Stretching zero-point energy of difluorosilane

Consider the 4 bonds of difluorosilane (SMILES F[SiH2]F), leaving out all other motion: 1 and 2 are Si–F (1.615 Å, a = 1.77 Å⁻¹); 3 and 4 are Si–H (1.479 Å, a = 1.46 Å⁻¹). With Δrᵢ a bond's extension and aᵢ its Morse parameter, let xᵢ = aᵢΔrᵢ ∈ ℝ, pᵢ = −i∂/∂xᵢ and yᵢ = 1 − exp(−xᵢ). Wilson's kinetic matrix and B3LYP/def2-SVP force constants, rounded and without couplings under 0.4%, give symmetric matrices g and f. In cm⁻¹, H = p·gp + y·fy, with

p·gp = 4.67(p₁² + p₂²) + 36.9(p₃² + p₄²) − 1.1(p₁p₂ + p₃p₄) − (p₁p₃ + p₁p₄ + p₂p₃ + p₂p₄),
y·fy = 45700(y₁² + y₂²) + 35800(y₃² + y₄²) + 2100y₁y₂ + 1100(y₁y₃ + y₁y₄ + y₂y₃ + y₂y₄) + 660y₃y₄.

Bound its lowest eigenvalue E. All claims are about this model, not about experiment.

Bounds, including any figure marked "at least", are rounded outwards (lower ones down, upper ones up); within lower bounds, ε and d·η/2 are rounded up, and the bonds' energies down, while the full N is shrunk slightly. The percentages below come from the printed numbers.

Uncoupled, each bond would be a Morse oscillator with energy √(gᵢᵢfᵢᵢ) − gᵢᵢ/4, in all 2·460.805 + 2·1140.131 = 3201.872. Since |2gᵢⱼpᵢpⱼ| ≤ ε(gᵢᵢpᵢ² + gⱼⱼpⱼ²) for ε = |gᵢⱼ|/√(gᵢᵢgⱼⱼ), and likewise for f, paying for the cross terms leaves the shares (0.804, 0.804, 0.907, 0.907) of the gᵢᵢ and (0.949, 0.949, 0.962, 0.962) of the fᵢᵢ. So E ≥ 2·402.59 + 2·1065.24 = 2935.66, and with one quantum in bond 1 the next level is at least 3735.21.

Completing a square with any vector field F(x) gives p·gp ≥ div F − F·g⁻¹F. Take F = N(y − η) for a matrix N with diagonal d, so that div F = Σdᵢ(1 − yᵢ), and put η = f⁻¹d/2. What remains is a quadratic form, and

E ≥ tr N − d·η/2 whenever f − Nᵀg⁻¹N ⪰ 0.

For N = diag(418.7, 418.7, 1124.8, 1124.8) that matrix has the pivots 7490, 5780, 844, 0.126, and E ≥ 3087 − 19.10. The choice N = √(gf) makes the matrix vanish. Its trace is half the sum of the harmonic frequencies 874.8, 965.6, 2291.2, 2305.1, which before their rounding is at least 3218.325. It has d = (460.15, 460.15, 1149.01, 1149.01) and η = (0.00455, 0.00455, 0.0158, 0.0158), whose unrounded values give d·η/2 ≤ 20.206. A rounded version that passes the test exactly is N = [460.14, −22.63, −9.98, −9.98; −22.63, 460.14, −9.98, −9.98; −2.14, −2.14, 1149, −3.53; −2.14, −2.14, −3.53, 1149], which gives 3198.075.

From above, take the product of exp(−bᵢ(1 − mᵢ)xᵢ + bᵢyᵢ), with b = (98.92, 98.92, 31.15, 31.15) and means ⟨y⟩ = m = (0.00457, 0.00457, 0.0158, 0.0158). Its energy is 1591.12 (kinetic) + 1591.00 (variances) + 20.31 (m·fm). Ritz's method multiplies it by polynomials in y. Each distance below is to the best opposite bound, 3198.130520 or 3198.130567, relative to the anharmonic correction 20.206.

method | bound | distance | time
N diagonal | ≥ 3067.90 | 645% | 20 ms
N full (16 entries) | ≥ 3198.119 | 0.057% | 8 ms
degree 0 (1 function) | ≤ 3202.5 | 22% | 20 ms
degree 2 (15 functions) | ≤ 3198.177 | 0.23% | 30 ms
degree 4 (70 functions) | ≤ 3198.13098 | 0.0023% | 30 ms
degree 6 (210 functions) | ≤ 3198.130567 | 0.00023% | 40 ms

Temple's inequality, with the variance 0.02486 at degree 6 and the next level's bound 3735.21, gives E ≥ 3198.130520. That beats the full N. So 3198.130520 ≤ E ≤ 3198.130567 for difluorosilane, and the uncoupled value is too high by at least 3.7.

Forcing some entries of N to zero, and maximizing its trace again, shows what the 3 kinds of pair with the largest |NᵢⱼNⱼᵢ| are worth; the loss is the fall in the lower bound. Couplings are relative to the geometric mean of the diagonal, and the correlation of the y's is the Ritz state's.

pairs | bonds | in g | in f | correlation | loss
(1,2) | Si–F, Si–F | −0.118 | 0.023 | −0.071 | 45
(1,3) (1,4) (2,3) (2,4) | Si–F, Si–H | −0.038 | 0.014 | −0.023 | 39
(3,4) | Si–H, Si–H | −0.015 | 0.009 | −0.012 | 6.7

For other masses, recalculate the full N, and the Ritz value at degree 6 with b and m adapted to the new g. A deuteron on bond 3 makes g₃₃ = 19.09 and 2879.284 ≤ E ≤ 2879.297.

Gaps and ratios use the printed bounds unless stated. Intermediate decimals and uncertified values are each rounded from full precision. The final lower bound is from Temple's inequality. The rounded N that is printed proves less.